Closed-walk bounds for the Γ-matrix Kitaev model on a 3/8-depleted simple cubic lattice, K = (3, 2)

Spins 3/2, each with five anticommuting Hermitian matrices Γ that square to 1, sit on an infinite simple cubic lattice with 3/8 of its sites removed. Its 3D cell has five sites (A, B1, B2, C1, C2), and B1(0,−1,0) is B1 shifted by (0,−1,0) cells. Each cell's eight bonds form two symmetry classes:
class 1, K₁ = 3: A–B1, A–B1(0,−1,0), A–B2, A–B2(0,0,1) (making sheets)
class 2, K₂ = 2: B1–C1, B1–C2, B2–C1(−1,0,−1), B2–C2(1,−1,0) (making chains)
A site uses a different Γ for each of its bonds in H = Σ K ΓᵢΓⱼ. Bound the ground-state energy per site, e, without assuming a flux sector.

Bounds are rounded outwards (lower ones down, upper ones up), and any percentage after “over” down. Gaps come from the printed bounds.

Kitaev's mapping turns H into free Majorana fermions with conserved bond signs uᵢⱼ = −uⱼᵢ = ±1. For the best signs, e = −⟨|ε|⟩/2, averaged over the eigenvalues ε of Mᵢⱼ = iKuᵢⱼ. Row sums show |ε| ≤ 12. The moments μₙ = ⟨εⁿ⟩ count closed walks, and odd loops cancel against their reverses. Let w₁, w₂, w₃ be the mean product of iu around these loops, from −1 (π flux) to 1:
w₁: A–B1–A(0,1,0)–B2(0,1,1)–A(0,1,1)–B1(0,0,1)–A(0,0,1)–B2(0,0,1), one octagon a cell
w₂: A–B1–C1–B2(1,0,1)–A(1,0,0)–B1(1,−1,0)–C2(1,−1,0)–B2, four octagons a cell
w₃: A–B1–A(0,1,0)–B2(0,1,0)–C2(1,0,0)–B1(1,0,0)–A(1,0,0)–B1(1,−1,0)–C2(1,−1,0)–B2, eight decagons a cell
With ΣK² = 36 at A, 26 at B1 and 8 at C1,
  μ₂ = 104/5
  μ₄ = 4776/5
  μ₆ = 266912/5
  μ₈ = 16173112/5 + (104976/5)w₁ + (82944/5)w₂
  μ₁₀ = 1023964704/5 + 4618944w₁ + 2903040w₂ + 373248w₃
  μ₁₂ = 66705190224/5 + 644342688w₁ + (1737593856/5)w₂ + (412065792/5)w₃ + (78883632/5)v
where −1 ≤ v ≤ 1 averages the 28 further loops a cell that 12 steps can trace.

Per cell, M maps the amplitudes of three A and C sites onto only two B sites, so 1/5 of the modes are zero in every sector. Leaving those out makes μ₀ = 4/5. Cauchy–Schwarz gives e ≥ −√(μ₀μ₂)/2 ≥ −2.0397. An even polynomial that touches t = |ε| from above at 3 and 8 uses more:
  83520 + 13465t² − 170t⁴ + t⁶ − 63888t = (t − 3)²(t − 8)²(145 + 22t + t²) ≥ 0.
Averaging gives 63888⟨|ε|⟩ ≤ 1189432/5 for any flux. So e ≥ −148679/79860 > −1.8618.

For a trial sector, take u = 1 along each bond as listed, but −1 on A–B2(0,0,1), repeated in every cell. Then w₁ = 1, w₂ = −1 and w₃ = 1, and this sector has μ₄ = 4776/5 and μ₆ = 266912/5. Hölder's inequality gives e ≤ −√(μ₂³/μ₄)/2 ≤ −1.5346, and polynomials under |ε| of degree 8, 12, 16 and 32 give −1.7223, −1.8073, −1.8282 and −1.8355. An uncertified band sum is −1.8363.

Any even polynomial above |ε| on [0, 12] bounds e from below once every loop is given its worst flux. A linear program picks one of each degree, and Sturm's theorem checks it. The last two columns describe the uncertified optimum, and like the gap they use the loop relations.
degree | loop types | e ≥ | with loop relations | relative gap to −1.8355 | touches at t | w₁, w₂, w₃
2 | 0 | −2.0397 | −2.0397 | 11% | 5.1 | –
4 | 0 | −1.9650 | −1.9650 | 7.1% | 4.6, 12.0 | –
6 | 0 | −1.8591 | −1.8591 | 1.3% | 3.2, 7.7 | –
8 | 2 | −1.8545 | −1.8545 | 1.0% | 3.1, 7.6, 12.0 | −1, −1
10 | 3 | −1.8421 | −1.8403 | 0.26% | 2.7, 6.3, 8.3 | 0.66, −0.91, 0.83
12 | 9 | −1.8421 | −1.8394 | 0.21% | 2.7, 6.2, 8.3, 12.0 | 0.86, −0.97, 0.93
14 | 16 | −1.8416 | −1.8377 | 0.12% | 2.6, 5.3, 7.2, 8.6 | 1, −1, 1
16 | 62 | −1.8416 | −1.8376 | 0.11% | 2.6, 5.1, 7.1, 8.6, 12.0 | 1, −1, 1
18 | 163 | −1.8416 | −1.8371 | 0.087% | 2.5, 4.2, 6.4, 7.8, 8.7 | 1, −1, 1
Loops of types 1 and 3 merge into one of type 3, whose sign is their product. That relation requires −w₁ + 2w₃ ≤ 1. Without the relations, the optimum at degree 14 has w₁ = −1 and w₃ = 1, which makes the left side 3.

The best lower bound is the table's entry for degree 18 with loop relations, from a separate polynomial that isn't printed. So −1.8371 ≤ e ≤ −1.8355. At degree 18 with the loop relations, w₁ ≤ −0.17 would force e ≥ −1.8354, so over 41% of those octagons have zero flux; and w₂ ≥ −0.64 would force e ≥ −1.8354, so over 82% of those octagons have π flux; and w₃ ≤ 0.41 would force e ≥ −1.8354, so over 70% of those decagons have zero flux. The 0.0016 between the bounds is too wide for this energy argument to fix the sign of w₁.